A ladder of bounds on the lowest ¹A₁, ³A₁ and ³B₂ levels of two electrons on charges 1, 3/2, 1 and 1 (centred triangle, R = 2 bohr)

Two electrons move in the continuum around fixed point charges: X(2), X(3) and X(4) form an equilateral triangle, at a distance R from X(1) at its centre, where R = 2. In atomic units Ĥ = h₁ + h₂ + 1/r₁₂, with h = −∇²/2 − 1/r_X(1) − (3/2)/r_X(2) − 1/r_X(3) − 1/r_X(4). Energies omit the Coulomb energy among the centres, 2·1/2 + (3/2)/2 + 1/3.464 + 2·(3/2)/3.464 ≈ 2.905. The point group is C2v, with X(1) at (0, 0, −0.22), X(2) at (0, 0, 1.78), X(3) at (0, 1.73, −1.22) and X(4) at (0, −1.73, −1.22). In each of the sectors ¹A₁ (totally symmetric), ³A₁ and ³B₂ (transforming like y), the levels are E₀ ≤ E₁ ≤ …, with each multiplet counted once. Enclose E₀.

Bounds are rounded outwards (lower ones and ρ down, upper ones up). Percentage gaps come from the printed numbers.

The simplest bound unites the centres. With the hydrogen-like g_A = −∇²/2 − 4.5/r_A, h = (2/9)g_X(1) + (1/3)g_X(2) + (2/9)g_X(3) + (2/9)g_X(4), so dropping the repulsion and filling each g's shells gives at least −20.25 for singlets (1s²) and −12.65625 for triplets (1s 2s). The states of h below −0.479 are counted by the eigenvalues above 1 of its Birman–Schwinger kernel. Expanding that in 1540 Sturmians, with a bound on the rest, shows that eigenvalue number 29 is at most 0.98, so there are only 28: 12×a₁ + 7×b₂ + 6×b₁ + 3×a₂. Gaussian orbitals |i⟩ approximate those, and 4×a₁ + 2×b₂ + b₁ + a₂ more allow for correlation. Bounds on their residuals prove h ≥ Σ eᵢ|i⟩⟨i| − 0.479(1 − P), where P projects on all 36. These are the main ones used below, with their radius about the centre of charge, their mean inverse distance from each kind of centre (which shows where they sit) and their e:

orbital | √⟨r²⟩ | ⟨1/r_X(1)⟩ | ⟨1/r_X(2)⟩ | ⟨1/r_X(3)⟩ | e
1a₁ | 1.63 | 0.86 | 1.04 | 0.40 | −2.3573
2a₁ | 1.91 | 0.77 | 0.93 | 0.49 | −1.9689
1b₂ | 2.28 | 0.54 | 0.33 | 0.72 | −1.6464
3a₁ | 2.48 | 0.73 | 0.44 | 0.59 | −1.3626
2b₂ | 2.7 | 0.42 | 0.49 | 0.39 | −1.1176
4a₁ | 2.9 | 0.45 | 0.41 | 0.40 | −1.0782
3b₂ | 4.3 | 0.33 | 0.25 | 0.32 | −0.8058

¹A₁ has 16·17/2 (a₁⊗a₁) + 9·10/2 (b₂⊗b₂) + 7·8/2 (b₁⊗b₁) + 4·5/2 (a₂⊗a₂) = 219 configurations. ³A₁ has 16·15/2 (a₁⊗a₁) + 9·8/2 (b₂⊗b₂) + 7·6/2 (b₁⊗b₁) + 4·3/2 (a₂⊗a₂) = 183 configurations. ³B₂ has 16·9 (a₁⊗b₂) + 7·4 (b₁⊗a₂) = 172 configurations. Without repulsion a configuration has its bare energy, the sum of its e. A state with an electron outside P is only known to lie above −2.3573 − 0.479 = −2.8363, a ceiling on every bound from these orbitals. Bazley's projection restores part of the repulsion: by Cauchy–Schwarz, 1/r₁₂ is at least the operator that is (Q r₁₂ Q)⁻¹ on a set Q of configurations and 0 elsewhere, so that replacement lowers every level.

Alone in Q, a configuration is lifted by 1/⟨r₁₂⟩, which is less than its true ⟨1/r₁₂⟩, while the others stay at their bare energies. The lowest few are:

sector | configuration | bare | ⟨r₁₂⟩ | bare + 1/⟨r₁₂⟩ | ⟨1/r₁₂⟩
¹A₁ | (1a₁)² | −2.3573 − 2.3573 = −4.7146 | 1.845 | −4.17 | 0.727
¹A₁ | 1a₁ 2a₁ | −2.3573 − 1.9689 = −4.3262 | 1.699 | −3.74 | 0.824
¹A₁ | (2a₁)² | −1.9689 − 1.9689 = −3.9378 | 2.409 | −3.52 | 0.596
¹A₁ | 1a₁ 3a₁ | −2.3573 − 1.3626 = −3.7199 | 2.798 | −3.36 | 0.546
³A₁ | 1a₁ 2a₁ | −2.3573 − 1.9689 = −4.3262 | 2.695 | −3.96 | 0.421
³A₁ | 1a₁ 3a₁ | −2.3573 − 1.3626 = −3.7199 | 2.945 | −3.38 | 0.399
³A₁ | 1a₁ 4a₁ | −2.3573 − 1.0782 = −3.4355 | 3.144 | −3.12 | 0.370
³A₁ | 2a₁ 3a₁ | −1.9689 − 1.3626 = −3.3315 | 3.178 | −3.02 | 0.385
³B₂ | 1a₁ 1b₂ | −2.3573 − 1.6464 = −4.0037 | 2.972 | −3.67 | 0.382
³B₂ | 2a₁ 1b₂ | −1.9689 − 1.6464 = −3.6153 | 3.072 | −3.29 | 0.370
³B₂ | 1a₁ 2b₂ | −2.3573 − 1.1176 = −3.4749 | 2.852 | −3.12 | 0.413
³B₂ | 1a₁ 3b₂ | −2.3573 − 0.8058 = −3.1631 | 4.388 | −2.94 | 0.272

With Q made of all configurations of the lowest orbitals (30 s in all), each sector's first two levels are bounded as follows:

orbitals | size of Q in ¹A₁ | E₀ ≥ | E₁ ≥ | size of Q in ³A₁ | E₀ ≥ | E₁ ≥ | size of Q in ³B₂ | E₀ ≥ | E₁ ≥
1 | 1 | −4.3262 | −4.1726 | 0 | −4.3262 | −3.7199 | 0 | −4.0037 | −3.6153
2 | 3 | −4.1657 | −3.7199 | 1 | −3.9552 | −3.7199 | 0 | −4.0037 | −3.6153
3 | 4 | −4.1634 | −3.7199 | 1 | −3.9552 | −3.7199 | 2 | −3.6670 | −3.4749
4 | 7 | −4.1513 | −3.7101 | 3 | −3.9438 | −3.4355 | 3 | −3.6612 | −3.4749
6 | 10 | −4.1480 | −3.7089 | 4 | −3.9431 | −3.4355 | 6 | −3.6576 | −3.2837
9 | 21 | −4.1444 | −3.6985 | 12 | −3.9408 | −3.3691 | 10 | −3.6565 | −3.2782
13 | 38 | −4.1416 | −3.6905 | 25 | −3.9372 | −3.3624 | 23 | −3.6515 | −3.2722
28 | 133 | −4.1380 | −3.6842 | 105 | −3.9351 | −3.3581 | 102 | −3.6493 | −3.2692
32 | 183 | −4.1334 | −3.6756 | 151 | −3.9322 | −3.3510 | 138 | −3.6479 | −3.2666
36 | 219 | −4.1274 | −3.6646 | 183 | −3.9285 | −3.3476 | 172 | −3.6460 | −3.2652

For a normalized ψ of K symmetrized correlated Gaussians, λ = ⟨Ĥ⟩ is an upper bound and r = (Ĥ − λ)ψ is the residual. If λ < ρ ≤ E₁, then (Ĥ − E₀)(Ĥ − ρ) ≥ 0, which gives Temple's E₀ ≥ λ − ‖r‖²/(ρ − λ). Even with half its kinetic energy, h is certified to stay above −3.9. So with T the electrons' kinetic energy and any s > 0, Ĥ + c ≥ (T + s)/2 for c = 7.8 + s/2. Dividing the product by Ĥ + c discounts the residual's short wavelengths, and gives the weighted bound E₀ ≥ λ − μ(ρ + c)/(ρ − λ) for a certified μ ≥ 2⟨r|(T + s)⁻¹|r⟩. Both norms are rounded up far enough to cover the rounding of λ.

¹A₁ has ρ = −3.665, s = 2 and c = 8.8:

K | λ | ‖r‖² | μ | Temple's bound | weighted bound | seconds
4 | −4.039 | 1.58 | 0.113 | −8.27 | −5.591 | 0.4
8 | −4.079 | 1.10 | 0.0461 | −6.74 | −4.651 | 0.8
16 | −4.099 | 0.748 | 0.0140 | −5.83 | −4.265 | 1.8
32 | −4.1045 | 0.351 | 0.00311 | −4.904 | −4.1409 | 3.8
64 | −4.10575 | 0.163 | 0.000424 | −4.476 | −4.11069 | 9.0
128 | −4.105913 | 0.0756 | 5.33×10⁻⁵ | −4.278 | −4.106534 | 23
256 | −4.1059305 | 0.0314 | 5.93×10⁻⁶ | −4.1772 | −4.1059996 | 96

In the last row ρ − λ = 0.4409305, so the weighted bound subtracts 5.93×10⁻⁶·5.135/0.4409305 ≤ 0.0000691.

³A₁ has ρ = −3.348, s = 2 and c = 8.8:

K | λ | ‖r‖² | μ | Temple's bound | weighted bound | seconds
4 | −3.863 | 1.92 | 0.0995 | −7.60 | −4.917 | 0.3
8 | −3.900 | 1.34 | 0.0360 | −6.33 | −4.256 | 0.5
16 | −3.9154 | 0.607 | 0.00946 | −4.99 | −4.0063 | 1.2
32 | −3.9193 | 0.374 | 0.00188 | −4.574 | −3.9373 | 3.0
64 | −3.92011 | 0.153 | 0.000259 | −4.188 | −3.92258 | 8.6
128 | −3.920209 | 0.0647 | 2.80×10⁻⁵ | −4.034 | −3.920476 | 28
256 | −3.9202191 | 0.0290 | 4.07×10⁻⁶ | −3.9709 | −3.9202579 | 100

In the last row ρ − λ = 0.5722191, so the weighted bound subtracts 4.07×10⁻⁶·5.452/0.5722191 ≤ 0.0000388.

³B₂ has ρ = −3.266, s = 2 and c = 8.8:

K | λ | ‖r‖² | μ | Temple's bound | weighted bound | seconds
4 | −3.573 | 1.45 | 0.104 | −8.30 | −5.448 | 0.3
8 | −3.616 | 1.04 | 0.0367 | −6.59 | −4.197 | 0.6
16 | −3.631 | 0.646 | 0.0101 | −5.41 | −3.785 | 1.4
32 | −3.6358 | 0.308 | 0.00210 | −4.469 | −3.6673 | 3.5
64 | −3.63669 | 0.159 | 0.000288 | −4.066 | −3.64099 | 9.4
128 | −3.636802 | 0.0591 | 3.97×10⁻⁵ | −3.797 | −3.637395 | 28
256 | −3.6368157 | 0.0284 | 5.37×10⁻⁶ | −3.7135 | −3.6368959 | 100

In the last row ρ − λ = 0.3708157, so the weighted bound subtracts 5.37×10⁻⁶·5.534/0.3708157 ≤ 0.0000802.

Here are the lower bounds together. In brackets is each one's gap to the best upper bound, relative to the ionization energy (the ion's ground energy, from a separate trial function, less this level's upper bound: −2.355 + 4.105 = 1.750 for ¹A₁, −2.355 + 3.920 = 1.565 for ³A₁, −2.355 + 3.636 = 1.281 for ³B₂).

method | ¹A₁ | ³A₁ | ³B₂
united centres | −20.25 (923%) | −12.657 (558%) | −12.657 (704%)
bare | −4.7146 (35%) | −4.3262 (26%) | −4.0037 (29%)
Bazley, one configuration | −4.3262 (13%) | −3.9552 (2.2%) | −3.6673 (2.4%)
Bazley, 36 orbitals | −4.1274 (1.2%) | −3.9285 (0.53%) | −3.6460 (0.72%)
Temple | −4.1772 (4.1%) | −3.9709 (3.2%) | −3.7135 (6.0%)
weighted | −4.1059996 (0.0039%) | −3.9202579 (0.0025%) | −3.6368959 (0.0063%)
E₀ ∈ | [−4.1059996, −4.1059305] | [−3.9202579, −3.9202191] | [−3.6368959, −3.6368157]

³A₁ − ¹A₁ is in [0.1856726, 0.1857805], and the first row whose bound on ³A₁ proves that order is "Bazley, one configuration". ³B₂ − ¹A₁ is in [0.4690346, 0.4691839], and the first row whose bound on ³B₂ proves that order is "bare". Adding at least 2.904 for the centres puts ¹A₁ above −1.202, at least 0.423 above separated centres with one 1s electron on a charge 3/2 and one 1s electron on a charge 1 (−9/8 − 1/2 = −1.625). Adding at least 2.904 for the centres puts ³A₁ above −1.017, at least 0.608 above separated centres with one 1s electron on a charge 3/2 and one 1s electron on a charge 1. The lowest triplet is ³A₁, as the same methods give ³B₂ ≥ −3.6368959, ³B₁ ≥ −3.2781 and ³A₂ ≥ −2.9577. The last trial functions have these means, which are not bounds (Σ runs over the electrons, and equivalent centres are averaged):

state | kinetic energy | r₁₂ | 1/r₁₂ | Σ1/r_X(1) | Σ1/r_X(2) | Σ1/r_X(3)
¹A₁ | 1.513 | 2.42 | 0.510 | 1.659 | 1.811 | 0.876
³A₁ | 1.896 | 2.94 | 0.382 | 1.504 | 1.912 | 0.913
³B₂ | 1.683 | 3.24 | 0.343 | 1.271 | 1.463 | 1.099